The curvature of the energy in N for atoms coupled to cavities on a triangle with three tails

The bonds ⟨ij⟩ are 1–2, 1–3, 1–4, 2–3, 2–5, 3–6. N bosonic excitations hop by −Σ t(bᵢ†bⱼ + bⱼ†bᵢ). On sites 4, 5 and 6 a two-level atom holds at most one, at energy δ, and elsewhere a cavity holds any number, at energy 0. With E(N) the lowest eigenvalue, is G = E(N + 1) + E(N − 1) − 2E(N) positive?
  (a) N = 2; t = 1; δ = −2
  (b) N = 2; t = 1; δ = −3

Bounds are rounded outwards (lower ones down, upper ones up). Percentages come from the rounded numbers as printed.

(a) Take N = 1. Use the symmetric wavefunction ψ of the N positions, labelled by the sites' occupations. A hop from a site with n bosons then carries a factor n. No off-diagonal element is positive, so by Perron–Frobenius some ground state is nonnegative and has every symmetry. Up to the site permutations (1 2 3)(4 5 6) and (1 2)(4 5), the amplitudes (with their weights) are ψ₁ on 100000 (3), ψ₂ on 000100 (3). The weight w counts the configurations that share an amplitude, times N!/Π nᵢ!. H is symmetric for the squared norm Σ wψ², and ⟨H⟩ = Σ wψ(Hψ)/Σ wψ². On the amplitudes, H acts as
  (Hψ)₁ = −2ψ₁ − ψ₂
  (Hψ)₂ = −ψ₁ − 2ψ₂
For any positive ψ, the lowest level is a weighted average of the entry-by-entry ratios Hψ/ψ, as the overlap of ψ with that nonnegative ground state shows. So the least ratio is a lower bound (Barta), while ⟨H⟩ is an upper bound. ψ = (1, 1) gives Hψ = (−3, −3), and the ratios are all equal, so E(1) = −3.

Take N = 2. The amplitudes (with their weights) are ψ₁ on 200000 (3), ψ₂ on 110000 (6), ψ₃ on 100100 (6), ψ₄ on 100010 (12), ψ₅ on 000110 (6). Now
  (Hψ)₁ = −4ψ₂ − 2ψ₃
  (Hψ)₂ = −2ψ₁ − 2ψ₂ − 2ψ₄
  (Hψ)₃ = −ψ₁ − 2ψ₃ − 2ψ₄
  (Hψ)₄ = −ψ₂ − ψ₃ − 3ψ₄ − ψ₅
  (Hψ)₅ = −2ψ₄ − 4ψ₅
ψ = (29, 31, 23, 30, 32) gives Hψ = (−170, −180, −135, −176, −188), with ratios of about −5.86, −5.81, −5.87, −5.87, −5.875. The least gives E(2) ≥ −47/8 = −5.875, and ⟨H⟩ = (−14790 − 33480 − 18630 − 63360 − 36096)/(2523 + 5766 + 3174 + 10800 + 6144) ≤ −5.8561.

Take N = 3. The amplitudes (with their weights) are ψ₁ on 300000 (3), ψ₂ on 210000 (18), ψ₃ on 200100 (9), ψ₄ on 200010 (18), ψ₅ on 111000 (6), ψ₆ on 110100 (36), ψ₇ on 110001 (18), ψ₈ on 100110 (36), ψ₉ on 100011 (18), ψ₁₀ on 000111 (6). Now
  (Hψ)₁ = −6ψ₂ − 3ψ₃
  (Hψ)₂ = −ψ₁ − 3ψ₂ − ψ₄ − 2ψ₅ − 2ψ₆
  (Hψ)₃ = −ψ₁ − 2ψ₃ − 4ψ₆
  (Hψ)₄ = −ψ₂ − 2ψ₄ − 2ψ₆ − 2ψ₇ − 2ψ₈
  (Hψ)₅ = −6ψ₂ − 3ψ₇
  (Hψ)₆ = −ψ₂ − ψ₃ − ψ₄ − 3ψ₆ − ψ₇ − ψ₈
  (Hψ)₇ = −2ψ₄ − ψ₅ − 2ψ₆ − 2ψ₇ − 2ψ₉
  (Hψ)₈ = −ψ₄ − ψ₆ − 5ψ₈ − ψ₉
  (Hψ)₉ = −2ψ₇ − 2ψ₈ − 4ψ₉ − ψ₁₀
  (Hψ)₁₀ = −3ψ₉ − 6ψ₁₀
ψ = (29, 31, 19, 29, 33, 24, 31, 24, 32, 37) gives Hψ = (−243, −265, −163, −247, −279, −206, −265, −205, −275, −318), with ratios of about −8.38, −8.55, −8.58, −8.52, −8.45, −8.58, −8.55, −8.54, −8.59, −8.59. The least gives E(3) ≥ −318/37 ≥ −8.5946, and ⟨H⟩ = (−21141 − 147870 − 27873 − 128934 − 55242 − 177984 − 147870 − 177120 − 158400 − 70596)/(2523 + 17298 + 3249 + 15138 + 6534 + 20736 + 17298 + 20736 + 18432 + 8214) ≤ −8.5513.

Hence G ≥ −8.5946 − 3 − 2·(−5.8561) = 0.1176 and G ≤ −8.5513 − 3 − 2·(−5.875) = 0.1987, a range of 50% of the uncertified numerical value 0.161. So G > 0, and at any chemical potential μ strictly between −2.8561 and −2.7385, E − μN is lower at N = 2 than at 1 or 3.

(b) Take N = 1. Up to the site permutations (1 2 3)(4 5 6) and (1 2)(4 5), the amplitudes (with their weights) are ψ₁ on 100000 (3), ψ₂ on 000100 (3). Now
  (Hψ)₁ = −2ψ₁ − ψ₂
  (Hψ)₂ = −ψ₁ − 3ψ₂
ψ = (13, 21) gives Hψ = (−47, −76), with ratios of about −3.62, −3.62. The least gives E(1) ≥ −76/21 ≥ −3.6191, and ⟨H⟩ = (−1833 − 4788)/(507 + 1323) = −2207/610 ≤ −3.6180.

Take N = 2. The amplitudes (with their weights) are ψ₁ on 200000 (3), ψ₂ on 110000 (6), ψ₃ on 100100 (6), ψ₄ on 100010 (12), ψ₅ on 000110 (6). Now
  (Hψ)₁ = −4ψ₂ − 2ψ₃
  (Hψ)₂ = −2ψ₁ − 2ψ₂ − 2ψ₄
  (Hψ)₃ = −ψ₁ − 3ψ₃ − 2ψ₄
  (Hψ)₄ = −ψ₂ − ψ₃ − 4ψ₄ − ψ₅
  (Hψ)₅ = −2ψ₄ − 6ψ₅
ψ = (11, 13, 13, 21, 39) gives Hψ = (−78, −90, −92, −149, −276), with ratios of about −7.09, −6.92, −7.08, −7.10, −7.08. The least gives E(2) ≥ −149/21 ≥ −7.0953, and ⟨H⟩ = (−2574 − 7020 − 7176 − 37548 − 64584)/(363 + 1014 + 1014 + 5292 + 9126) ≤ −7.0737.

Take N = 3. The amplitudes (with their weights) are ψ₁ on 300000 (3), ψ₂ on 210000 (18), ψ₃ on 200100 (9), ψ₄ on 200010 (18), ψ₅ on 111000 (6), ψ₆ on 110100 (36), ψ₇ on 110001 (18), ψ₈ on 100110 (36), ψ₉ on 100011 (18), ψ₁₀ on 000111 (6). Now
  (Hψ)₁ = −6ψ₂ − 3ψ₃
  (Hψ)₂ = −ψ₁ − 3ψ₂ − ψ₄ − 2ψ₅ − 2ψ₆
  (Hψ)₃ = −ψ₁ − 3ψ₃ − 4ψ₆
  (Hψ)₄ = −ψ₂ − 3ψ₄ − 2ψ₆ − 2ψ₇ − 2ψ₈
  (Hψ)₅ = −6ψ₂ − 3ψ₇
  (Hψ)₆ = −ψ₂ − ψ₃ − ψ₄ − 4ψ₆ − ψ₇ − ψ₈
  (Hψ)₇ = −2ψ₄ − ψ₅ − 2ψ₆ − 3ψ₇ − 2ψ₉
  (Hψ)₈ = −ψ₄ − ψ₆ − 7ψ₈ − ψ₉
  (Hψ)₉ = −2ψ₇ − 2ψ₈ − 6ψ₉ − ψ₁₀
  (Hψ)₁₀ = −3ψ₉ − 9ψ₁₀
ψ = (5, 6, 4, 8, 7, 6, 10, 10, 18, 39) gives Hψ = (−48, −57, −41, −82, −66, −62, −101, −102, −187, −405), with ratios of about −9.6, −9.5, −10.25, −10.25, −9.43, −10.33, −10.1, −10.2, −10.39, −10.38. The least gives E(3) ≥ −187/18 ≥ −10.3889, and ⟨H⟩ = (−720 − 6156 − 1476 − 11808 − 2772 − 13392 − 18180 − 36720 − 60588 − 94770)/(75 + 648 + 144 + 1152 + 294 + 1296 + 1800 + 3600 + 5832 + 9126) ≤ −10.2883.

Hence G ≥ −10.3889 − 3.6191 − 2·(−7.0737) = 0.1394 and G ≤ −10.2883 − 3.618 − 2·(−7.0953) = 0.2843, a range of 64% of the numerical value 0.226. So G > 0, and at any chemical potential μ strictly between −3.4546 and −3.3152, E − μN is lower at N = 2 than at 1 or 3.